Free energy of the two-species Widom–Rowlinson gas on the square lattice

The infinite square lattice has a site at each integer (x,y). Bonds join sites that differ by (1,0) or (0,1). Each site is empty (0, with n = 0) or holds a particle a or b (n = 1). cᵢⱼ is 1 for two particles of different species and otherwise 0. The Boltzmann weight has a factor (1 − cᵢⱼ) for each bond and 2^nᵢ for each site. Bound κ = lim Z^(1/N), where Z sums these weights on a rectangle of N sites with free boundaries. The free energy per site is −kT ln κ.

Bounds are rounded outwards (lower ones down, upper ones up). Gaps and percentages come from the printed numbers.

Let λₙ and μₙ be the growth factors of Z per row on an open strip and on a cylinder, with rows of n sites. Building Z column by column instead uses a matrix S that is symmetric, because the weights are mirror symmetric. Rayleigh's principle for S, with half of a strip as trial vector, gives κ^(n−m) ≥ λₙ/λₘ for odd m < n, and tr Sⁿ gives κⁿ ≤ μₙ for even n (Calkin–Wilf).

Each growth factor is the top eigenvalue of a transfer matrix T. Rows equivalent under spatial symmetry or exchanging a with b form one class. Entry (i, j) sums the weights of all rows of class j that can follow one of class i. Rows that are forbidden, or that nothing can follow, are left out.

Strip of 1, on 0, a: T = [1 4; 1 2], so λ₁ = (3 + √17)/2 ≈ 3.5616.
Strip of 2, on 00, 0a, aa: T = [1 8 8; 1 6 4; 1 4 4] has the characteristic factor x² − 10x − 8, so λ₂ = 5 + √33 ≈ 10.745. Closing it changes nothing, so μ₂ = λ₂.
Strip of 3, on 000, 00a, 0a0, 0aa, a0a, a0b, aaa: T = [1 8 4 16 8 8 16; 1 6 4 12 4 4 8; 1 8 2 8 8 8 8; 1 6 2 8 4 4 8; 1 4 4 8 4 0 8; 1 4 4 8 0 4 0; 1 4 2 8 4 0 8] maps (21, 14, 15, 12, 11, 8, 10) to (697, 465, 491, 387, 357, 265, 327), so 387/12 ≤ λ₃ ≤ 465/14. Numerically, λ₃ ≈ 32.704.
Cylinder of 3, on 000, 00a, 0aa, aaa: T = [1 12 24 16; 1 10 16 8; 1 8 12 8; 1 6 12 8] maps (25, 17, 14, 13) to (773, 523, 433, 399), so 399/13 ≤ μ₃ ≤ 433/14. Numerically, μ₃ ≈ 30.823.
Strip of 4, on 0000, 000a, 00a0, 00aa, 0a0a, 0a0b, 0aa0, 0aaa, a00a, a00b, a0aa, a0bb, aaaa: T = [1 8 8 16 16 16 8 32 8 8 32 32 32; 1 6 8 12 12 12 8 24 4 4 16 16 16; 1 8 6 12 12 12 4 16 8 8 24 24 16; 1 6 6 12 8 8 4 16 4 4 16 16 16; 1 6 6 8 12 8 4 16 4 4 16 8 16; 1 6 6 8 8 12 4 8 4 4 8 16 0; 1 8 4 8 8 8 4 16 8 8 16 16 16; 1 6 4 8 8 4 4 16 4 4 16 8 16; 1 4 8 8 8 8 8 16 4 0 16 0 16; 1 4 8 8 8 8 8 16 0 4 0 16 0; 1 4 6 8 8 4 4 16 4 0 16 0 16; 1 4 6 8 4 8 4 8 0 4 0 16 0; 1 4 4 8 8 0 4 16 4 0 16 0 16] maps (27, 18, 19, 15, 14, 11, 15, 13, 13, 11, 12, 8, 11) to (2683, 1791, 1881, 1489, 1421, 1097, 1523, 1283, 1319, 1071, 1177, 813, 1095), so 1071/11 ≤ λ₄ ≤ 813/8. Numerically, λ₄ ≈ 99.579.
Cylinder of 4, on 0000, 000a, 00aa, 0a0a, 0a0b, 0aaa, aaaa: T = [1 16 32 16 16 64 32; 1 14 24 12 12 40 16; 1 12 20 8 8 32 16; 1 12 16 12 8 32 16; 1 12 16 8 12 16 0; 1 10 16 8 4 32 16; 1 8 16 8 0 32 16] maps (34, 23, 19, 19, 13, 17, 16) to (3122, 2132, 1746, 1746, 1194, 1572, 1474), so 3122/34 ≤ μ₄ ≤ 2132/23. Numerically, μ₄ ≈ 92.235.

Each eigenvalue lies between a Rayleigh quotient and the largest ratio (Tv)ᵢ/vᵢ of a positive vector (Collatz–Wielandt), and what follows uses those enclosures unrounded, or the exact values. The table takes the best m, and gives the least gap so far in ln κ over the estimated entropy, Δ ≈ 0.70 per site.
n | m | κ ≥ | κ ≤ | gap/Δ | time
2 | 1 | 3.0168 | 3.2779 | 12% | <0.01 s
3 | 1 | 3.0302 | – | 11% | <0.01 s
4 | 3 | 3.0448 | 3.0991 | 2.5% | <0.01 s
5 | 3 | 3.0455 | – | 2.5% | <0.01 s
6 | 5 | 3.0470 | 3.0711 | 1.1% | <0.01 s
7 | 5 | 3.0473 | – | 1.1% | <0.01 s
8 | 7 | 3.0479 | 3.0614 | 0.63% | 0.07 s
9 | 7 | 3.0481 | – | 0.62% | 0.06 s
10 | 9 | 3.0484 | 3.0569 | 0.40% | 1 s
11 | 9 | 3.0485 | – | 0.39% | 0.8 s
12 | 11 | 3.0487 | 3.0545 | 0.27% | 11 s

Altogether 1.1147 ≤ ln κ ≤ 1.1167. Averaging each interaction independently, like Pauling, gives κ ≈ 5 × (17/25)² = 2.3120, whose logarithm lies 40% of Δ below the lower bound.